The electric field gradient at N1 in 4-nitroaniline from energy bounds alone

4-Nitroaniline, C₆H₆N₂O₂, has the SMILES Nc1ccc([N+](=O)[O-])cc1, whose order numbers its heavy atoms. It is held planar, with these (y, z) in Å and their images under y → −y: N1 (0, −2.80), C2 (0, −1.43), C3 (1.22, −0.71), C4 (1.22, 0.67), C5 (0, 1.36), N6 (0, 2.82), O7 (1.09, 3.40), H on N1 (−0.86, −3.32). The other hydrogens lie on the outer bisectors, with C–H = 1.09 Å. Ĥ is the Coulomb Hamiltonian of 8 of its 12 valence π electrons (64 electrons in all are frozen) in 8 orbitals: π₃² π₄² π₅² π₆² of Hartree–Fock (RHF) in 6-31G, and the 4 virtual π combinations closest to the STO-3G space. Its rounded integrals define a finite-basis problem, not the continuum one. Energies are in mEh, with totals counted from E(RHF) = −488.991 Eh. The Fock levels are π₃ −479 (39% on N1), π₄ −431 (50% each on O7 and O8), π₅ −374 (26% each on C10 and C3), π₆ −322 (27% on C5), π₇ 101 (31% on N6), π₈ 207 (27% each on C4 and C9), π₉ 235 (30% on C2) and π₁₀ 431 (18% on C2). Percentages are uncertified weights of orbitals on atoms and, below, of vectors in excitations i → a of the RHF determinant (only the largest are listed).

ψ is the lowest of 900 ¹A₁ states (in C₂v), and A is the electric field gradient at N1, Σq(3x² − r²)/r⁵ over all other charges q, about that nucleus (in a.u.). Operators are projected on these states. Enclose ⟨A⟩ in ψ from the concavity of the lowest energy of Ĥ + λA, using a sharp floor under the second level and these trial states, found anew at each λ in fixed orbitals: configuration interaction truncated by excitation rank. Bounds are rounded outwards. Widths are taken from the printed bounds; other table entries, intermediate steps and diagnostics use unrounded values.

As exceptions, the worked example's bounds on ⟨A⟩, its δ, each λ* and ratios quoted in the text come from the printed numbers. The Ritz bound U is rounded up, and Temple's L down.

Shell by shell, RHF gives 1.2543 (nuclei and frozen electrons) − 2×0.7464 (π₃) + 2×0.0006 (π₄) + 2×0.0048 (π₅) − 2×0.4861 (π₆) ≈ −1.200. A's spectrum lies between A₋ = −1.91 and A₊ = 1.32. With ψ as a trial state, the lowest ¹A₁ level of Ĥ + λ(A + 1.2) obeys E₀(λ) ≤ E₀(0) + λ(⟨A⟩ + 1.2). So ⟨A⟩ is enclosed by a Ritz bound U ≥ E₀(0) and Temple's L = E − σ²/(β − E) ≤ E₀(±λ), where E and σ are a trial state's mean energy and spread. β is the second level (at λ = 0, 81% π₆ → π₇) rounded down, and is proved by an untimed Cholesky factorization after lifting the lowest state. λ is in mEh per a.u.

CISDT (289 functions) has U = −75.3. At λ = 200, L = −128.48 − 83.028²/(152 + 128.48) ≈ −153.1, so ⟨A⟩ ≥ −1.2 + (−153.1 + 75.3)/200 ≈ −1.59. At λ = −100, L = −97.28 − 80.958²/(121 + 97.28) ≈ −127.4, so ⟨A⟩ ≤ −1.2 + (−75.3 + 127.4)/100 ≈ −0.67.
λ | E | σ | β | L | ⟨A⟩
−500 | −677.3 | 137 | −518 | −795.6 | ≤ 0.25
−200 | −173.7 | 76.6 | 22 | −203.7 | ≤ −0.55
−100 | −97.3 | 81.0 | 121 | −127.4 | ≤ −0.67
−50 | −80.3 | 83.1 | 155 | −109.7 | ≤ −0.51
−20 | −76.0 | 83.6 | 170 | −104.5 | ≤ 0.26
0 | −75.3 | 83.6 | 177 | −103.1 | –
50 | −79.9 | 83.1 | 186 | −105.9 | ≥ −1.82
100 | −91.4 | 82.4 | 182 | −116.3 | ≥ −1.61
200 | −128.5 | 83.0 | 152 | −153.1 | ≥ −1.59
500 | −289.7 | 102 | −9 | −326.6 | ≥ −1.71

Summed over excited states, the uncertified curvature −E₀″(0) is χ = 2×0.302²/258 (81% π₆ → π₇) + 2×0.376²/368 (42% π₃ → π₇) + 2×0.358²/415 (65% π₅ → π₈) + 2×0.432²/497 (26% π₃ → π₉) + … ≈ 0.00373. If the uncertainty δ = U − L(0) = 27.8 and χ stayed constant, ±λ would give a width of 2δ/λ + χλ, which is least, 0.91, at λ* = √(55.6/0.00373) ≈ 120. Of the actual 0.92, rounding aside, about 53% comes from curvature, 39% from the errors of L and the rest from the error of U.

For each trial space, trying round λ in a range set by λ*, the excitation gap and A's spread, and with the width in units of 0.00429, the distance from RHF's −1.20005 to the uncertified true −1.20434:
trial | dimension | ms each | δ | λ* | best λ tried | lower | upper | width
RHF | 1 | <0.1 | 340 | 430 | 200, −100 | A₋ | A₊ | 750
CISD | 81 | 0.5 | 33 | 130 | 200, −100 | −1.8 | −0.4 | 330
CISDT | 289 | 3 | 28 | 120 | 200, −100 | −1.59 | −0.67 | 210
CISDTQ | 611 | 18 | 1.6 | 29 | ±20 | −1.32 | −1.08 | 56
CISDTQ5 | 819 | 51 | 0.79 | 21 | ±20 | −1.28 | −1.12 | 37
CISDTQ56 | 891 | 63 | 0.0066 | 1.9 | ±2 | −1.212 | −1.197 | 3.5

From CISDT to CISDTQ56, δ shrinks 4200-fold and the width 61-fold. ⟨A⟩ is negative, as CISD is the first to prove. Of the uncertified shift, −0.0043, changes of occupation (chiefly π₄ −0.100, π₅ −0.061, π₇ +0.108, π₈ +0.059 and π₉ +0.052) supply 0.0216. The other −0.0259 is off-diagonal, A_pq times the density matrix, with its largest terms from π₆–π₇ (2×0.209×(−0.0858) ≈ −0.036), π₃–π₇ (2×0.262×0.0616 ≈ 0.032) and π₃–π₆ (2×0.607×(−0.0162) ≈ −0.020).